A lower bound worked in full for H₂PCN, (4e, 4o)

The model geometry is Cs, with these bond lengths in Å: C–N 1.16; C–P 1.79; each P–H 1.38. Angles: N–C–P 180°, H1–P–C 97°, H1–P–H2 97°. H is the Coulomb Hamiltonian of 4 electrons in the 4 natural orbitals of a ¹A′ CASSCF/cc-pVDZ solution, with 13 inner orbitals (11 a′, 2 a″) kept full.

Orbitals (Cs labels; main atomic weights):
1 (a′): π(C–N); N 2p 54%, C 2p 46%
2 (a″): π(C–N); N 2p 51%, C 2p 48%
3 (a″): π*(C–N); C 2p 50%, N 2p 48%
4 (a′): π*(C–N); C 2p 51%, N 2p 46%

With E_pq = Σ_σ a†_pσ a_qσ, and leaving out the constant energy of the nuclei and inner orbitals, H = Σ h_pq E_pq + ½ Σ (pq|rs)(E_pq E_rs − δ_qr E_ps). The integrals below, rounded to whole millihartrees (mEh), define this finite model, whose lower bounds say nothing about the continuum. Those not related to them by permutation symmetry are zero.
h₁₁ = −1955, h₂₂ = −1954, h₃₃ = −1582, h₄₄ = −1564, h₁₄ = 126, h₂₃ = 126
(11|11) = 530, (22|22) = 525, (33|33) = 573, (44|44) = 571, (11|22) = 484, (11|33) = 497, (11|44) = 535, (22|33) = 534, (22|44) = 494, (33|44) = 527
(12|12) = 21, (13|13) = 16, (14|14) = 160, (23|23) = 160, (24|24) = 15, (34|34) = 23
(11|14) = −50, (11|23) = −44, (12|13) = −3, (12|24) = −2, (12|34) = 19, (13|24) = 16, (13|34) = −3, (14|22) = −38, (14|23) = 129, (14|33) = −43, (14|44) = −45, (22|23) = −43, (23|33) = −47, (23|44) = −39, (24|34) = −2

Enclose its lowest singlet energy E by a trial state and a certificate short enough to check.

Energy bounds are rounded outwards (lower ones down, upper ones up), and floors on eigenvalues and the certificate's constant are rounded down. Gaps come from the printed energies.

The determinant Φ with occupations |2200⟩ has E₀ = 2h₁₁ + 2h₂₂ + (11|11) + (22|22) + 4(11|22) − 2(12|12) = −4869. These orthogonal functions have its spin:
E₃₂E₄₁Φ, with squared norm 4 and coupling to Φ −2(13|24) + 4(14|23) = 484
E₃₂²Φ/2, with coupling to Φ (23|23) = 160, lies −2h₂₂ + 2h₃₃ − (22|22) + (33|33) − 4(11|22) + 4(11|33) + 2(12|12) − 2(13|13) = 854 above it
E₄₁²Φ/2, with coupling to Φ (14|14) = 160
E₃₁²E₄₂²Φ/4, with coupling to Φ 0
On Φ and these, H − E₀ has the lower triangle [0; 484, 4670; 160, 478, 854; 160, 478, 0, 875; 0, 484, 160, 160, 1783]. The coefficients 1, −0.07, −0.14, −0.14, 0.04 give E ≤ −4869 − 85.2926/1.0604 ≤ −4949.43. Full CI, which is numerically exact, gives E ≤ −4951.925, so the correlation energy E₀ − E is 82.925 mEh.

On 4 electrons, H is a sum over pairs of K = (h + h′)/3 + v, where h and h′ act on the pair's two electrons and v is their repulsion. A singlet has on average 3 singlet and 3 triplet pairs. Each costs at least K's lowest eigenvalue for its spin (the D condition). The normalized pair 11 has 2×(−1955)/3 + 530 = −773.3, and 12 has (−1955 − 1954)/3 + 484 ± 21. Here are K's blocks, as rounded lower triangles, each with a floor on its eigenvalues that was proved by exact elimination.
Singlet 11, 14, 22, 23, 33, 44: [−773.3; −11.3, −478.0; 21.0, −2.8, −777.7; −4.2, 35.0, −1.4, −484.7; 16.0, −4.2, 160.0, −7.1, −481.7; 160.0, −4.2, 15.0, −2.8, 23.0, −471.7] ≥ −855.7
Singlet 12, 13, 24, 34: [−798.0; −5.0, −666.0; 2.0, 148.0, −663.7; 145.0, −4.0, 1.0, −498.7] ≥ −857.0
Triplet 12, 13, 24, 34: [−840.0; 1.0, −698.0; −6.0, −110.0, −693.7; −113.0, −2.0, 5.0, −544.7] ≥ −878.5
Triplet 14, 23: [−798.0; 3.0, −804.7] ≥ −805.9
So E ≥ −3×857.0 − 3×878.5 = −5206.5, a gap of 307% of the correlation energy.

Holes give the Q condition. The full shell has the Fock elements F₁₁ = −1955 + 530 + 2×484 − 21 + 2×497 − 16 + 2×535 − 160 = 1410, F₂₂ = −1954 + 525 + 2×484 − 21 + 2×534 − 160 + 2×494 − 15 = 1399, F₃₃ = −1582 + 573 + 2×497 − 16 + 2×534 − 160 + 2×527 − 23 = 1908, F₄₄ = −1564 + 571 + 2×535 − 160 + 2×494 − 15 + 2×527 − 23 = 1921, F₁₄ = −126 and F₂₃ = −125, and the energy tr(h + F) = −417. Its 4 holes have −F for h and the same repulsion, and form 3 singlet and 3 triplet pairs.
Singlet 11, 14, 22, 23, 33, 44: [−410.0; −11.3, −415.3; 21.0, −2.8, −407.7; −4.2, 35.0, −1.9, −408.3; 16.0, −4.2, 160.0, −7.5, −699.0; 160.0, −4.2, 15.0, −2.8, 23.0, −709.7] ≥ −787.0
Singlet 12, 13, 24, 34: [−431.3; −5.3, −593.0; 2.0, 148.0, −597.7; 145.0, −4.0, 0.7, −726.3] ≥ −785.8
Triplet 12, 13, 24, 34: [−473.3; 0.7, −625.0; −6.0, −110.0, −627.7; −113.0, −2.0, 4.7, −772.3] ≥ −810.3
Triplet 14, 23: [−735.3; 3.0, −728.3] ≥ −736.5
So E ≥ −417 − 3×787.0 − 3×810.3 = −5208.9, a gap of 310%.

Subtracting squares first does better. Let γ_pq = ⟨E_pq⟩ and Γ_pq,rs = Σ_στ ⟨a†_pσ a†_qτ a_sτ a_rσ⟩ = Γ_qp,sr = Γ_rs,pq in a real state, so that ⟨H⟩ = Σ h_pq γ_pq + ½ Σ (pr|qs) Γ_pq,rs. ‖B‖² is ⟨B†B⟩ summed over any spin components, P†_pq = a†_p↑a†_q↓ + a†_q↑a†_p↓ (one term if p = q), and σ_pq = a†_p σ a_q with Pauli's matrices.
s₁ = ‖E₁₄ + 0.99E₂₃ + 0.3E₃₂ + 0.29E₄₁‖² = 0.0841γ₁₁ + 0.09γ₂₂ + 0.9801γ₃₃ + γ₄₄ + 1.0841Γ₁₄,₄₁ + 1.0701Γ₂₃,₃₂ + 0.58Γ₁₁,₄₄ + 1.1742Γ₁₂,₄₃ + 2.154Γ₁₃,₄₂ + 0.594Γ₂₂,₃₃
s₂ = ‖P†₂₂ + 0.59P†₁₁ + 0.17P†₃₃ + 0.1P†₄₄‖² = 1.387 − 0.3481γ₁₁ − γ₂₂ − 0.0289γ₃₃ − 0.01γ₄₄ + 0.17405Γ₁₁,₁₁ + 0.5Γ₂₂,₂₂ + 0.01445Γ₃₃,₃₃ + 0.005Γ₄₄,₄₄ + 0.59Γ₁₁,₂₂ + 0.1003Γ₁₁,₃₃ + 0.059Γ₁₁,₄₄ + 0.17Γ₂₂,₃₃ + 0.1Γ₂₂,₄₄ + 0.017Γ₃₃,₄₄
s₃ = ‖P†₁₂ − 0.84P†₂₄‖² = 3.4112 − γ₁₁ − 1.7056γ₂₂ − 0.7056γ₄₄ + 1.68γ₁₄ + Γ₁₂,₁₂ + Γ₁₂,₂₁ + 0.7056Γ₂₄,₂₄ + 0.7056Γ₂₄,₄₂ − 1.68Γ₁₂,₂₄ − 1.68Γ₁₂,₄₂
s₄ = ‖P†₁₁ − 0.22P†₁₄ + 0.15P†₄₄ − 0.05P†₂₃‖² = 1.1243 − 1.0484γ₁₁ − 0.0025γ₂₂ − 0.0025γ₃₃ − 0.0709γ₄₄ + 0.506γ₁₄ + 0.5Γ₁₁,₁₁ + 0.0484Γ₁₄,₁₄ + 0.0484Γ₁₄,₄₁ + 0.0025Γ₂₃,₂₃ + 0.0025Γ₂₃,₃₂ + 0.01125Γ₄₄,₄₄ − 0.44Γ₁₁,₁₄ − 0.1Γ₁₁,₂₃ + 0.15Γ₁₁,₄₄ + 0.022Γ₁₄,₂₃ + 0.022Γ₁₄,₃₂ − 0.066Γ₁₄,₄₄ − 0.015Γ₂₃,₄₄
s₅ = ‖E₁₃ + E₂₄ − 0.04E₁₂‖² = 0.0016γ₂₂ + γ₃₃ + γ₄₄ − 0.08γ₂₃ + 0.0016Γ₁₂,₂₁ + Γ₁₃,₃₁ + Γ₂₄,₄₂ − 0.08Γ₁₂,₃₁ − 0.08Γ₁₄,₂₂ + 2Γ₁₄,₃₂
s₆ = ‖σ₂₃ + 0.97σ₁₄ − 0.2σ₃₂ − 0.2σ₄₁‖² = 0.12γ₁₁ + 0.12γ₂₂ + 3γ₃₃ + 2.8227γ₄₄ − 1.9618Γ₁₄,₁₄ − 0.9809Γ₁₄,₄₁ − 2.08Γ₂₃,₂₃ − 1.04Γ₂₃,₃₂ + 1.164Γ₁₁,₄₄ + 1.576Γ₁₂,₃₄ + 0.788Γ₁₂,₄₃ − 4.04Γ₁₃,₂₄ − 2.02Γ₁₃,₄₂ + 1.2Γ₂₂,₃₃
s₇ = ‖E₁₂ + 0.9E₄₃ + 0.83E₂₁ + 0.77E₃₄‖² = 0.6889γ₁₁ + γ₂₂ + 0.81γ₃₃ + 0.5929γ₄₄ + 1.6889Γ₁₂,₂₁ + 1.4029Γ₃₄,₄₃ + 1.66Γ₁₁,₂₂ + 3.0782Γ₁₃,₂₄ + 3.034Γ₁₄,₂₃ + 1.386Γ₃₃,₄₄
s₈ = ‖E₂₃ − 0.99E₁₄ + 0.02E₄₁ − 0.02E₃₂‖² = 0.0004γ₁₁ + 0.0004γ₂₂ + γ₃₃ + 0.9801γ₄₄ + 0.9805Γ₁₄,₄₁ + 1.0004Γ₂₃,₃₂ − 0.0396Γ₁₁,₄₄ + 0.0796Γ₁₂,₄₃ − 1.9808Γ₁₃,₄₂ − 0.04Γ₂₂,₃₃
s₉ = ‖E₂₁ + 0.9E₃₄ − 0.85E₁₂ − 0.75E₄₃‖² = γ₁₁ + 0.7225γ₂₂ + 0.5625γ₃₃ + 0.81γ₄₄ + 1.7225Γ₁₂,₂₁ + 1.3725Γ₃₄,₄₃ − 1.7Γ₁₁,₂₂ + 3.075Γ₁₃,₂₄ − 3.03Γ₁₄,₂₃ − 1.35Γ₃₃,₄₄

In ⟨H⟩ − 196.5s₁ − 77s₂ − 2.6s₃ − 57s₄ − 51.2s₅ − 15s₆ − 8s₇ − 64.7s₈ − 23s₉, these coefficients change:
constant: −1.387×77 − 3.4112×2.6 − 1.1243×57 ≥ −179.76
γ₁₁: −1955 − 0.0841×196.5 + 0.3481×77 + 2.6 + 1.0484×57 − 0.12×15 − 0.6889×8 − 0.0004×64.7 − 23 ≈ −1912.7
γ₂₂: −1954 − 0.09×196.5 + 77 + 1.7056×2.6 + 0.0025×57 − 0.0016×51.2 − 0.12×15 − 8 − 0.0004×64.7 − 0.7225×23 ≈ −1916.63
γ₃₃: −1582 − 0.9801×196.5 + 0.0289×77 + 0.0025×57 − 51.2 − 3×15 − 0.81×8 − 64.7 − 0.5625×23 ≈ −1952.54
γ₄₄: −1564 − 196.5 + 0.01×77 + 0.7056×2.6 + 0.0709×57 − 51.2 − 2.8227×15 − 0.5929×8 − 0.9801×64.7 − 0.81×23 ≈ −1934.18
γ₁₄: 252 − 1.68×2.6 − 0.506×57 = 218.79
γ₂₃: 252 + 0.08×51.2 ≈ 256.1
Γ₁₁,₁₁: 265 − 0.17405×77 − 0.5×57 ≈ 223.1
Γ₁₂,₁₂: 484 − 2.6 = 481.4
Γ₁₂,₂₁: 21 − 2.6 − 0.0016×51.2 − 1.6889×8 − 1.7225×23 ≈ −34.81
Γ₁₃,₃₁: 16 − 51.2 = −35.2
Γ₁₄,₁₄: 535 − 0.0484×57 + 1.9618×15 ≈ 561.67
Γ₁₄,₄₁: 160 − 1.0841×196.5 − 0.0484×57 + 0.9809×15 − 0.9805×64.7 ≈ −104.51
Γ₂₂,₂₂: 262.5 − 0.5×77 = 224
Γ₂₃,₂₃: 534 − 0.0025×57 + 2.08×15 ≈ 565.06
Γ₂₃,₃₂: 160 − 1.0701×196.5 − 0.0025×57 + 1.04×15 − 1.0004×64.7 ≈ −99.54
Γ₂₄,₂₄: 494 − 0.7056×2.6 ≈ 492.17
Γ₂₄,₄₂: 15 − 0.7056×2.6 − 51.2 ≈ −38.03
Γ₃₃,₃₃: 286.5 − 0.01445×77 ≈ 285.39
Γ₃₄,₄₃: 23 − 1.4029×8 − 1.3725×23 ≈ −19.79
Γ₄₄,₄₄: 285.5 − 0.005×77 − 0.01125×57 ≈ 284.47
Γ₁₁,₁₄: −100 + 0.44×57 = −74.92
Γ₁₁,₂₂: 21 − 0.59×77 − 1.66×8 + 1.7×23 = 1.39
Γ₁₁,₂₃: −6 + 0.1×57 = −0.3
Γ₁₁,₃₃: 16 − 0.1003×77 ≈ 8.28
Γ₁₁,₄₄: 160 − 0.58×196.5 − 0.059×77 − 0.15×57 − 1.164×15 + 0.0396×64.7 ≈ 18.04
Γ₁₂,₂₄: −4 + 1.68×2.6 ≈ 0.37
Γ₁₂,₃₁: −6 + 0.08×51.2 ≈ −1.9
Γ₁₂,₃₄: 32 − 1.576×15 = 8.36
Γ₁₂,₄₂: −76 + 1.68×2.6 ≈ −71.63
Γ₁₂,₄₃: 258 − 1.1742×196.5 − 0.788×15 − 0.0796×64.7 ≈ 10.3
Γ₁₃,₂₄: 38 + 4.04×15 − 3.0782×8 − 3.075×23 ≈ 3.25
Γ₁₃,₄₂: 258 − 2.154×196.5 + 2.02×15 + 1.9808×64.7 ≈ −6.8
Γ₁₄,₂₂: −4 + 0.08×51.2 ≈ 0.1
Γ₁₄,₂₃: 38 − 0.022×57 − 3.034×8 + 3.03×23 ≈ 82.16
Γ₁₄,₃₂: 32 − 0.022×57 − 2×51.2 ≈ −71.65
Γ₁₄,₄₄: −90 + 0.066×57 ≈ −86.24
Γ₂₂,₃₃: 160 − 0.594×196.5 − 0.17×77 − 1.2×15 + 0.04×64.7 ≈ 14.78
Γ₂₂,₄₄: 15 − 0.1×77 = 7.3
Γ₂₃,₄₄: −4 + 0.015×57 ≈ −3.15
Γ₃₃,₄₄: 23 − 0.017×77 − 1.386×8 + 1.35×23 ≈ 41.65
Sharing each, unrounded, among its equal moments gives new integrals, and a new K.
Singlet 11, 14, 22, 23, 33, 44: [−828.94; −1.41, −825.13; 1.39, 0.07, −829.76; −0.21, 5.26, −0.45, −824.21; 8.28, −4.24, 14.78, −6.11, −730.92; 18.04, −9.41, 7.30, −2.22, 41.65, −720.51] ≥ −832.06
Singlet 12, 13, 24, 34: [−829.86; −2.27, −826.61; 0.83, −1.78, −829.47; 9.33, −9.54, 1.68, −788.36] ≥ −831.95
Triplet 12, 13, 24, 34: [−760.23; −0.37, −756.21; −0.47, 5.03, −753.40; −0.97, 3.54, 5.68, −748.78] ≥ −760.33
Triplet 14, 23: [−616.12; 76.91, −625.12] ≥ −697.67
So E ≥ −179.76 − 3×832.06 − 3×760.33 = −4956.93, a gap of 6.0%, and with the short trial state −4956.93 ≤ E ≤ −4949.43.

What each square buys, with the weights optimized afresh each time:
square | E ≥ with those up to it | E ≥ with all but it
s₁ | −5008.2 | −5183
s₂ | −4987.5 | −4971.9
s₃ | −4983.7 | −4958.7
s₄ | −4974.0 | −4976.3
s₅ | −4971.9 | −4966.9
s₆ | −4970.4 | −4963.5
s₇ | −4967.9 | −4966.5
s₈ | −4966.0 | −4966.8
s₉ | −4956.5 | −4966.0

A semidefinite program over all squares of aa, a†a† and a†a (DQG) certifies −4954.67 (a gap of 3.3%, in 0.03 s). Adding T1 and T2′, the sums of two squares of cubic operators whose three-electron terms cancel, gives −4952.733 (a gap of 0.97%, in 0.08 s).